A local energy with a node for a quadratic-plus-quartic potential in three dimensions

(a) A particle in three dimensions has H = −∇² + V with V = 4r⁴ − 9r² (ħ²/2m = 1). E₀ < E₁ < … are its levels with angular momentum ℓ = 3. Bound the excited level E₁.
(b) As in (a), with V = 9r⁴ − 9r².

Bounds are rounded outwards (lower ones down, upper ones up). Gaps and percentages come from the rounded numbers as printed.

(a) Writing ψ = r³Yf(r), with Y a spherical harmonic, makes f a radial function in 9 dimensions, with ∇²f = f″ + 8f′/r and weight r⁸.

Let ξ = P exp(−∫W dr) have one node. States that vanish at ξ's node form a subspace of codimension one, on which Barta's argument works on each side, so E₁ ≥ inf U with U = Hξ/ξ = V + div W − W² + (2WP′ − ∇²P)/P and div W = W′ + 8W/r. W is chosen to cancel the pole, and primes mean d/dr.

Take P = r² − 3/2 and W = 3r. Then
  2WP′ − ∇²P = 12r² − 18 = 12(r² − 3/2)
  V + div W − W² = 4r⁴ − 18r² + 27
  U = 4r⁴ − 18r² + 39
  U − 75/4 = 4r⁴ − 18r² + 81/4 = 4(r² − 9/4)² ≥ 0
so E₁ ≥ 75/4 = 18.75.

Upper bound. The eigenvalues of H on any two-dimensional subspace, its Ritz values, lie above E₀ and E₁ in turn. Take φ = r² e^(−2r²) and the orthogonal χ = (r² − 13/8)φ. Matrix elements are taken as (g, Hh) = ∫(g′h′ + Vgh). Averaging over the normalized φ², ⟨rⁿ⁺²⟩/⟨rⁿ⟩ = (n + 13)/8, so ⟨1/r²⟩ = 8/11, ⟨r²⟩ = 13/8, ⟨r⁴⟩ = 195/64, ⟨r⁶⟩ = 3315/512 and ⟨r⁸⟩ = 62985/4096. Then
  (φ, Hφ) = ⟨4r⁴ + 7r² − 16 + 4/r²⟩ = 195/16 + 91/8 − 16 + 32/11 = 1843/176
  (φ, Hχ) = ⟨4r⁶ + r⁴/2 − 283r²/8 + 34 − 13/(2r²)⟩ = 3315/128 + 195/128 − 3679/64 + 34 − 52/11 = −139/176
  (χ, Hχ) = ⟨4r⁸ − 6r⁶ − 707r⁴/16 + 7199r²/64 − 273/4 + 169/(16r²)⟩ = 62985/1024 − 9945/256 − 137865/1024 + 93587/512 − 273/4 + 169/22 = 57707/5632
  ‖χ‖² = ⟨r⁴ − 13r²/4 + 169/64⟩ = 195/64 − 169/32 + 169/64 = 13/32
The Ritz values solve (E − 1843/176)(E − 4439/176) = 19321/12584, so E₀ ≤ 3141/176 − √((59/8)² + 19321/12584) < 10.37 and E₁ ≤ 3141/176 + √((59/8)² + 19321/12584) < 25.33.

So 18.75 ≤ E₁ ≤ 25.33, a gap of 45% of the spacing E₁ − E₀ (14.7). Numerically (uncertified) E₁ ≈ 24.948. On the same scale the lower bound misses it by 42%, and the upper by 2.6%.

(b) Take P = r² − 1 and W = 9r/2. Then
  2WP′ − ∇²P = 18r² − 18 = 18(r² − 1)
  V + div W − W² = 9r⁴ − 117r²/4 + 81/2
  U = 9r⁴ − 117r²/4 + 117/2
  U − 277/8 = 9r⁴ − 117r²/4 + 191/8 = 9(r² − 13/8)² + 7/64 ≥ 0
so E₁ ≥ 277/8 > 34.6.

Upper bound. Take φ = r e^(−5r²/2) and the orthogonal χ = (r² − 11/10)φ. Averaging over the normalized φ², ⟨rⁿ⁺²⟩/⟨rⁿ⟩ = (n + 11)/10, so ⟨1/r²⟩ = 10/9, ⟨r²⟩ = 11/10, ⟨r⁴⟩ = 143/100, ⟨r⁶⟩ = 429/200 and ⟨r⁸⟩ = 7293/2000. Then
  (φ, Hφ) = ⟨9r⁴ + 16r² − 10 + 1/r²⟩ = 1287/100 + 88/5 − 10 + 10/9 = 19423/900
  (φ, Hχ) = ⟨9r⁶ + 61r⁴/10 − 188r²/5 + 14 − 11/(10r²)⟩ = 3861/200 + 8723/1000 − 1034/25 + 14 − 11/9 = −1247/2250
  (χ, Hχ) = ⟨9r⁸ − 19r⁶/5 − 5431r⁴/100 + 1809r²/25 − 187/10 + 121/(100r²)⟩ = 65637/2000 − 8151/1000 − 776633/10000 + 19899/250 − 187/10 + 121/90 = 416009/45000
  ‖χ‖² = ⟨r⁴ − 11r²/5 + 121/100⟩ = 143/100 − 121/50 + 121/100 = 11/50
The Ritz values solve (E − 19423/900)(E − 37819/900) = 1555009/1113750, so E₀ ≤ 28621/900 − √((511/50)² + 1555009/1113750) < 21.6 and E₁ ≤ 28621/900 + √((511/50)² + 1555009/1113750) < 42.1.

So 34.6 ≤ E₁ ≤ 42.1, a gap of 37% of the spacing E₁ − E₀ (20.2). Numerically (uncertified) E₁ ≈ 41.64. On the same scale the lower bound misses it by 35%, and the upper by 2.3%.